Casimir bounds for Cr₈Ni₄ as a square cupola

Sites 1…8 are Cr³⁺ (s = 3/2); sites 9, 10, 11, 12 are Ni²⁺ (s = 1). H = Σ J Sᵢ·Sⱼ over 20 bonds (model values, cm⁻¹):
J = 12 on 1–9, 2–9, 3–10, 4–10, 5–11, 6–11, 7–12, 8–12
J = 8 on 9–10, 9–12, 10–11, 11–12
J = 4 on 1–2, 1–8, 2–3, 3–4, 4–5, 5–6, 6–7, 7–8
Bound E₀, the lowest of its 5,308,416 energies, by splitting H into solvable pieces.

Bounds, including those in the coupled state's steps, are rounded outwards (lower ones down, upper ones up). Gaps, the slack and its shares come from the printed numbers.

If H is a sum of pieces, E₀ is at least the sum of their lowest eigenvalues. S(A) sums the spins on the sites A, so S(A)² = Σ s(s+1) + 2Σ Sᵢ·Sⱼ. Two such spins of sizes a and b, coupled to c (written a ⊗ b → c), have S(A)·S(B) = [c(c+1) − a(a+1) − b(b+1)]/2. Images are under the 8 symmetries generated by (1 2)(3 8)(4 7)(5 6)(10 12) and (1 3 5 7)(2 4 6 8)(9 10 11 12).

Minimizing each bond, E₀ ≥ −8×4×(3/2)×(3/2 + 1) − 8×12×1×(3/2 + 1) − 4×8×1×(1 + 1) = −424. That would need S₉·S(1,2,10,12) = −2×2.5 − 2×2 = −9, below its minimum −6.

A star is a site with some of its neighbours. A linear program shares the couplings among stars:
  4 S₉·S(1,2,10,12) ≥ −4×1×(5 + 1) = −24; likewise S₁₀·S(3,4,9,11), S₁₁·S(5,6,10,12) and S₁₂·S(7,8,9,11)
  2 S₁·S(2,8,9) ≥ −2×(3/2)×(4 + 1) = −15 [8 images]
  6 S₉·S(1,2) ≥ −6×1×(3 + 1) = −24; likewise S₁₀·S(3,4), S₁₁·S(5,6) and S₁₂·S(7,8)
Pairs in several pieces get their full J: 2×2 = 4 on 1–2, 1–8; 6 + 4 + 2 = 12 on 1–9; 2×4 = 8 on 9–10 (and pairs equivalent by symmetry). So E₀ ≥ −4×24 − 8×15 − 4×24 = −312. No weights do better: ⟨Sᵢ·Sⱼ⟩ = −3.25 on 1–2, 3–4, 5–6, 7–8; −2.25 on 1–8, 2–3, 4–5, 6–7; −2 on 1–9, 2–9, 3–10, 4–10, 5–11, 6–11, 7–12, 8–12; −1 on 9–10, 9–12, 10–11, 11–12 obeys all such inequalities at this energy. But it makes S(1,2,9)² = 9.5 + 2×(−3.25 − 2×2) = −5, below its minimum 0.

Adding triangles:
  4 S₉·S(1,2,10,12) ≥ −4×1×(5 + 1) = −24; likewise S₁₀·S(3,4,9,11), S₁₁·S(5,6,10,12) and S₁₂·S(7,8,9,11)
  2 S₁·S(8,9) ≥ −2×(3/2)×(5/2 + 1) = −10.5 [8 images]
  2 S(1,2,9)² ≥ 0; likewise S(3,4,10)², S(5,6,11)² and S(7,8,12)²
  2 S₉·S(1,2) ≥ −2×1×(3 + 1) = −8; likewise S₁₀·S(3,4), S₁₁·S(5,6) and S₁₂·S(7,8)
Pairs in several pieces get their full J: 2×2 = 4 on 1–8; 2×4 + 2×2 = 12 on 1–9; 2×4 = 8 on 9–10 (and pairs equivalent by symmetry). Subtract the squares' s(s+1) terms, 8×2 + 16×3.75 = 76. So E₀ ≥ −4×24 − 8×10.5 − 4×8 − 76 = −288. Bicliques such as S(1,12)·S(8,9) gain nothing.

S(A)², S(B)² and S(A)·S(B) commute, so mixed pieces are solvable too, bonded or not:
  −0.32 S(1,8)·S(2,3,6,7) + 0.1 S(1,8)² + 0.14 S(2,3,6,7)² is least at 3 ⊗ 3 → 6: −0.32×9 + 0.1×12 + 0.14×12 = 0 [4 images]
  −0.28 S(1,9)·S(3,4,5,10) + 0.11 S(1,9)² + 0.1 S(3,4,5,10)² is least at 5/2 ⊗ 7/2 → 6: −0.28×8.75 + 0.11×8.75 + 0.1×15.75 = 0.0875 [8 images]
  −0.56 S₉·S(3,8,10,11,12) + 0.14 S(3,8,10,11,12)² is least at 1 ⊗ 2 → 3: −0.56×2 + 0.14×6 = −0.28 [4 images]
  0.72 S(1,2)·S(3,8,9) + 0.6 S(1,2)² + 0.18 S(3,8,9)² is least at 3 ⊗ 4 → 1: 0.72×(−15) + 0.6×12 + 0.18×20 = 0 [4 images]
  5.35 S₉·S(1,2,10,12) + 0.535 S(1,2,10,12)² is least at 1 ⊗ 5 → 4: 5.35×(−6) + 0.535×30 = −16.05 [4 images]
  −0.79 S(9,11)·S(3,4,10) − 0.395 S(9,11)² + 0.395 S(3,4,10)² is least at 2 ⊗ 2 → 4: −0.79×4 − 0.395×6 + 0.395×6 = −3.16 [4 images]
  0.7 S₁·S(8,9) ≥ −0.7×(3/2)×(5/2 + 1) = −3.675 [8 images]
  3.54 S₉·S(1,2) + 0.59 S(1,2)² is least at 1 ⊗ 3 → 2: 3.54×(−4) + 0.59×12 = −7.08 [4 images]
Pairs in several pieces get their full J: 1.2 + 1.18 + 1.07 + 0.79 + 2×0.2 − 2×0.32 = 4 on 1–2; 0.72 + 0.2 − 0.28 − 2×0.32 = 0 on 1–3; 2×0.28 − 2×0.28 = 0 on 1–4, 1–5; 0.36 + 0.28 − 2×0.32 = 0 on 1–6; 2×0.72 + 2×0.7 + 2×0.28 + 3×0.2 = 4 on 1–8; 5.35 + 3.54 + 0.79 + 0.72 + 0.7 + 0.28 + 0.22 + 2×0.2 = 12 on 1–9; 1.07 + 0.28 − 2×0.28 − 0.79 = 0 on 1–10; 0.28 − 0.28 = 0 on 1–11; 1.07 + 0.36 + 0.2 − 0.28 − 0.56 − 0.79 = 0 on 1–12; 2×5.35 + 2×0.28 − 2×0.28 − 2×0.56 − 2×0.79 = 8 on 9–10; 2×1.07 + 2×0.28 − 2×0.56 − 2×0.79 = 0 on 9–11 (and pairs equivalent by symmetry). Subtract the squares' s(s+1) terms, 25.84×3.75 + 6.78×2 = 110.46. So E₀ ≥ 8×0.0875 − 4×0.28 − 4×16.05 − 4×3.16 − 8×3.675 − 4×7.08 − 110.46 = −245.44.

Any state's mean energy bounds E₀ from above. A collinear state with 3, 4, 7, 8, 9, 11 down frustrates 1–2, 3–4, 5–6, 7–8 and gives −8×18 − 4×9 − 4×8 + 4×9 = −176. In a coupled state Sᵢ acts as gᵢS(A) (projection theorem), with g = 1 at first. Joining A to B adds the energy K times the product S(A)·S(B), where K = Σ J gᵢgⱼ over the bonds between them:
  Align S(2,10) to 5/2: g = 2/5 for s = 1 and 3/5 for s = 3/2.
  Align S(7,11) to 5/2: g = 2/5 for s = 1 and 3/5 for s = 3/2.
  S₆ with S(7,11), 3/2 ⊗ 5/2 → 1: product (2 − 3.75 − 8.75)/2 = −5.25, K = 4×(3/5) + 12×(2/5) = 7.2, energy −37.8; g scales by (3.75 − 5.25)/2 = −3/4 and 7/4.
  S(6,7,11) with S₈, 1 ⊗ 3/2 → 5/2: product (8.75 − 2 − 3.75)/2 = 1.5, K = 4×(21/20) = 4.2, energy 6.3; g scales by (2 + 1.5)/8.75 = 2/5 and 3/5.
  S(6,7,8,11) with S₁₂, 5/2 ⊗ 1 → 3/2: product (3.75 − 8.75 − 2)/2 = −3.5, K = 12×(21/50) + 12×(3/5) + 8×(7/25) = 14.48, energy −50.68; g scales by (8.75 − 3.5)/3.75 = 7/5 and −2/5.
  S(2,10) with S₃, 5/2 ⊗ 3/2 → 1: product (2 − 8.75 − 3.75)/2 = −5.25, K = 4×(3/5) + 12×(2/5) = 7.2, energy −37.8; g scales by (8.75 − 5.25)/2 = 7/4 and −3/4.
  S₄ with S(6,7,8,11,12), 3/2 ⊗ 3/2 → 3: product (12 − 3.75 − 3.75)/2 = 2.25, K = 0, energy 0; g scales by 1/2 and 1/2.
  S(4,6,7,8,11,12) with S₅, 3 ⊗ 3/2 → 3/2: product (3.75 − 12 − 3.75)/2 = −6, K = 4×(1/2) + 4×(−21/100) + 12×(49/250) = 3.512, energy −21.072; g scales by (12 − 6)/3.75 = 8/5 and −3/5.
  S(4…8,11,12) with S₉, 3/2 ⊗ 1 → 5/2: product (8.75 − 3.75 − 2)/2 = 1.5, K = 8×(−8/25) = −2.56, energy −3.84; g scales by (3.75 + 1.5)/8.75 = 3/5 and 2/5.
  S₁ with S(2,3,10), 3/2 ⊗ 1 → 5/2: product (8.75 − 3.75 − 2)/2 = 1.5, K = 4×(21/20) = 4.2, energy 6.3; g scales by (3.75 + 1.5)/8.75 = 3/5 and 2/5.
  S(1,2,3,10) with S(4…9,11,12), 5/2 ⊗ 5/2 → 0: product (0 − 8.75 − 8.75)/2 = −8.75, K > 8.2179, energy < −71.906.
So E₀ ≤ −2×37.8 + 2×6.3 − 50.68 − 21.072 − 3.84 − 71.906 < −210.49, with S = 0.

method | certified E₀ | relative gap to −227.28
20 bonds | ≥ −424.00 | 87%
+ 76 stars | ≥ −312.00 | 37%
+ 4 triangles | ≥ −288.00 | 27%
+ 5 bicliques | ≥ −288.00 | 27%
40 pieces as above | ≥ −245.44 | 8.0%
best mixed pieces found on pairs, ≤ 6 connected sites, stars or bicliques (<0.1 s) | ≥ −245.04 | 7.8%
SDP, ⟨O†O⟩ ≥ 0 for O linear in the spins (12 moments, <0.1 s) | ≥ −326.91 | 44%
SDP, O quadratic (321 moments, 0.3 s) | ≥ −230.15 | 1.3%
collinear | ≤ −176.00 | 23%
coupled | ≤ −210.49 | 7.4%
matrix-product state (80 multiplets kept, S = 0, 1 s) | ≤ −227.28 | 0

Uncertified ⟨Sᵢ·Sⱼ⟩, averaged over images, in the matrix-product state (coupled state in brackets): 1.60 (1.42) on 1–2, −3.17 (−2.85) on 1–8, −1.81 (−1.71) on 1–9, −0.90 (−0.73) on 9–10. The last split's slack, −227.28 + 245.44 = 18.16, divides among its pieces by how far their means in that state (from unrounded correlations) exceed their minima:
piece | mean | minimum | share with images
−0.79 S(9,11)·S(3,4,10) − 0.395 S(9,11)² + 0.395 S(3,4,10)² | −2.28 | −3.16 | 19%
−0.28 S(1,9)·S(3,4,5,10) + 0.11 S(1,9)² + 0.1 S(3,4,5,10)² | 0.52 | 0.0875 | 19%
5.35 S₉·S(1,2,10,12) + 0.535 S(1,2,10,12)² | −15.30 | −16.05 | 17%
3.54 S₉·S(1,2) + 0.59 S(1,2)² | −6.47 | −7.08 | 13%
−0.32 S(1,8)·S(2,3,6,7) + 0.1 S(1,8)² + 0.14 S(2,3,6,7)² | 0.41 | 0 | 9%
−0.56 S₉·S(3,8,10,11,12) + 0.14 S(3,8,10,11,12)² | 0.11 | −0.28 | 9%
0.7 S₁·S(8,9) | −3.48 | −3.675 | 9%
0.72 S(1,2)·S(3,8,9) + 0.6 S(1,2)² + 0.18 S(3,8,9)² | 0.24 | 0 | 5%